Boundary terms in a cluster bound for the spinless t–V model on the dimerized zigzag ladder at n = 2/3

Spinless fermions move on an infinite one-dimensional lattice with sites A and B in each cell. Each cell's bonds, with the far end's cell offset in brackets, are of three types:
  α (strong): A–B, with t = 1, V = 0.5
  β (weak): B–A(1), with t = 0.3, V = 0.15
  γ (second neighbours): A–A(1), B–B(1), with t = 0.5, V = 0.25
Each site has four bonds.

  H = Σ_bonds [−t T_ij + V n_i n_j],

with T_ij = c†_i c_j + h.c. and n_i = c†_i c_i. There are n = 2/3 fermions per site, or 4/3 per cell, and e is the ground-state energy per site.

Take the cluster A0 B0 A1 B1 A2 B2 A3 B3 A4, with sites numbered 1 to 9 in that order. Sites are named by position, so B1 is site B of cell 1. Which equalities between the means of equivalent operators raise its lower bound on e most, once the weights of H's own terms are optimized?

Bounds are rounded outwards (lower ones down, upper ones up). Gaps and percentages come from the printed numbers.

Averaging a ground state over the lattice's symmetries keeps its energy and gives equivalent terms equal means. All sites are equivalent. So if a cluster operator h has the same total coefficient, for each type of term, as one cell of H − μ Σ n_i, then 2e − (4/3)μ = ⟨h⟩, which is at least the lowest level λ of h over all sectors of particle number. Each bound has its own best μ, and a cluster's means refer to a mixture of the lowest states of h with the right density. The cluster has the bonds α 12 34 56 78, β 23 45 67 89, γ 13 24 35 46 57 68 79. Equal weights give
  h = −0.25(T_12 + T_34 + T_56 + T_78) − 0.075(T_23 + T_45 + T_67 + T_89) − (1/7)(T_13 + T_24 + T_35 + T_46 + T_57 + T_68 + T_79) + 0.125(n_1 n_2 + n_3 n_4 + n_5 n_6 + n_7 n_8) + 0.0375(n_2 n_3 + n_4 n_5 + n_6 n_7 + n_8 n_9) + (1/14)(n_1 n_3 + n_2 n_4 + n_3 n_5 + n_4 n_6 + n_5 n_7 + n_6 n_8 + n_7 n_9) − μ[(2/9)(n_1 + n_2 + n_3 + n_4 + n_5 + n_6 + n_7 + n_8 + n_9)],
and e ≥ −0.27560 at μ ≈ 1.35. The largest sector has 126 states. Some of the means that should agree are (uncertified)
  T_12 0.727, T_34 0.589, T_56 0.687, T_78 0.828;
  n_1 n_2 0.268, n_3 n_4 0.395, n_5 n_6 0.286, n_7 n_8 0.117;
  T_23 −0.225, T_45 −0.187, T_67 0.033, T_89 −0.185;
  n_2 n_3 0.420, n_4 n_5 0.438, n_6 n_7 0.263, n_8 n_9 0.660;
  T_13 0.265, T_24 0.385, T_35 0.326, T_46 0.329, T_57 0.246, T_68 0.118, T_79 0.277;
  n_1 n_3 0.448, n_2 n_4 0.370, n_3 n_5 0.435, n_4 n_6 0.387, n_5 n_7 0.251, n_6 n_8 0.418, n_7 n_9 0.382;
  n_1 0.662, n_2 0.605, n_3 0.710, n_4 0.678, n_5 0.654, n_6 0.618, n_7 0.417, n_8 0.693, n_9 0.964.
The optimized weights, at μ = 1.575, round to
  h = −0.074 T_12 − 0.276 T_34 − 0.298 T_56 − 0.352 T_78 − 0.064 T_23 − 0.095 T_45 − 0.103 T_67 − 0.038 T_89 − 0.126 T_13 − 0.141 T_24 − 0.199 T_35 − 0.204 T_46 − 0.136 T_57 − 0.159 T_68 − 0.035 T_79 + 0.263 n_3 n_4 + 0.271 n_5 n_6 − 0.034 n_7 n_8 + 0.039 n_2 n_3 + 0.09 n_4 n_5 + 0.04 n_6 n_7 − 0.019 n_8 n_9 + 0.067 n_1 n_3 + 0.043 n_2 n_4 + 0.107 n_3 n_5 + 0.105 n_4 n_6 + 0.071 n_5 n_7 + 0.09 n_6 n_8 + 0.017 n_7 n_9 − 0.07 n_1 − 0.105 n_2 − 0.521 n_3 − 0.56 n_4 − 0.609 n_5 − 0.575 n_6 − 0.383 n_7 − 0.322 n_8 − 0.005 n_9.
With 0, 1, 2, … fermions the lowest levels are about 0.00, −1.17, −1.92, −2.36, −2.511, −2.548, −2.548, −2.549, −2.41, −2.00. The proved minimum gives e ≥ [−2.54861 + 1.575 × 4/3]/2 ≥ −0.22431. A separate certificate, not shown, has less rounded coefficients, and its own minimum over all particle numbers gives −0.22402.

Upper bounds come from trial states. Uncorrelated sites, filled at random, have energy 23/90. A Hartree–Fock state with about equal densities on all sites gives e ≤ −0.21542. Matrix-product states of bond dimension 16, 40 and 100 give e ≤ −0.21589, −0.21595 and −0.21596. A gap is the distance from a lower bound to −0.21596, relative to the energy 23/90 + 0.21596 ≈ 0.47152 gained over the uncorrelated sites.

If operators F and G are equivalent in the lattice, a multiple of F − G may be added to h, and the best one forces ⟨F⟩ = ⟨G⟩. For the five types of operator whose means disagree most, among simple ones on up to three orbitals, imposing just the most violated relation gives
  T_49 − T_27, with mean 0.165: e ≥ −0.22263;
  n_3 T_49 − n_1 T_27, with mean 0.147: e ≥ −0.22260;
  T_37 − T_59, with mean 0.142: e ≥ −0.22239;
  n_5 T_26 − n_6 T_59, with mean 0.127: e ≥ −0.22284;
  n_2 T_17 − n_4 T_39, with mean 0.124: e ≥ −0.22296.
Each step below makes such trials and keeps the best, reoptimizing all coefficients. An arrow is a translation, and ~ another symmetry.
step | F | G | their sites | ⟨F⟩, ⟨G⟩ before | both after | lower bound | its rise as a share of the starting gap
1 | T_37 | T_59 | A1 A3 → A2 A4 | 0.198, 0.056 | 0.178 | −0.22239 | 20%
2 | n_3 T_49 | n_1 T_27 | A1 B1 A4 → A0 B0 A3 | 0.027, −0.080 | −0.023 | −0.22184 | 6.8%
3 | n_2 T_48 | n_7 T_15 | B0 B1 B3 ~ A3 A0 A2 | 0.116, 0.106 | 0.111 | −0.22183 | 0.1%
4 | n_8 T_49 | n_3 T_27 | B3 B1 A4 ~ A1 B0 A3 | −0.005, −0.014 | −0.008 | −0.22181 | 0.2%
5 | n_8 T_29 | n_3 T_29 | B3 B0 A4 ~ A1 B0 A4 | 0.127, 0.122 | 0.123 | −0.22180 | 0.1%

Optimizing the weights of H's terms imposes 32 relations and gives −0.22402. Whole families add to that:
family | more relations | lower bound | share of that gap closed
+ T_ij | 12 | −0.22178 | 28%
+ n_k n_i n_j | 56 | −0.22322 | 10%
+ n_i n_j | 12 | −0.22374 | 3.5%
+ the families on up to two orbitals together | 24 | −0.22177 | 28%
The single families' largest mismatches at the optimized weights are T_49 0.074 against T_27 −0.091; n_5 n_6 n_9 0.222 against n_2 n_5 n_6 0.203; n_5 n_9 0.444 against n_2 n_6 0.434.
The last row took 0.9 s from a warm start, and the five chosen relations reach 99% of its gain over their starting point.

The gap 0.00581 of the best bound splits among the terms of H by the difference of their uncertified means:
term | coefficient per site | mean in the bound | in the best trial state | part of the gap
T_ij on α bonds | −0.5 | 0.6512 | 0.6529 | −0.0009
n_i n_j on α bonds | 0.25 | 0.3384 | 0.3379 | −0.0001
T_ij on β bonds | −0.15 | −0.1773 | −0.1700 | −0.0011
n_i n_j on β bonds | 0.075 | 0.4386 | 0.4388 | 0.00002
T_ij on γ bonds | −0.5 | 0.2897 | 0.2750 | 0.0074
n_i n_j on γ bonds | 0.25 | 0.4184 | 0.4205 | 0.0005

Result: −0.22177 ≤ e ≤ −0.21596, a gap of 1.2%. The lower bound comes from adding the families on up to two orbitals together, by a separate certificate that is not shown.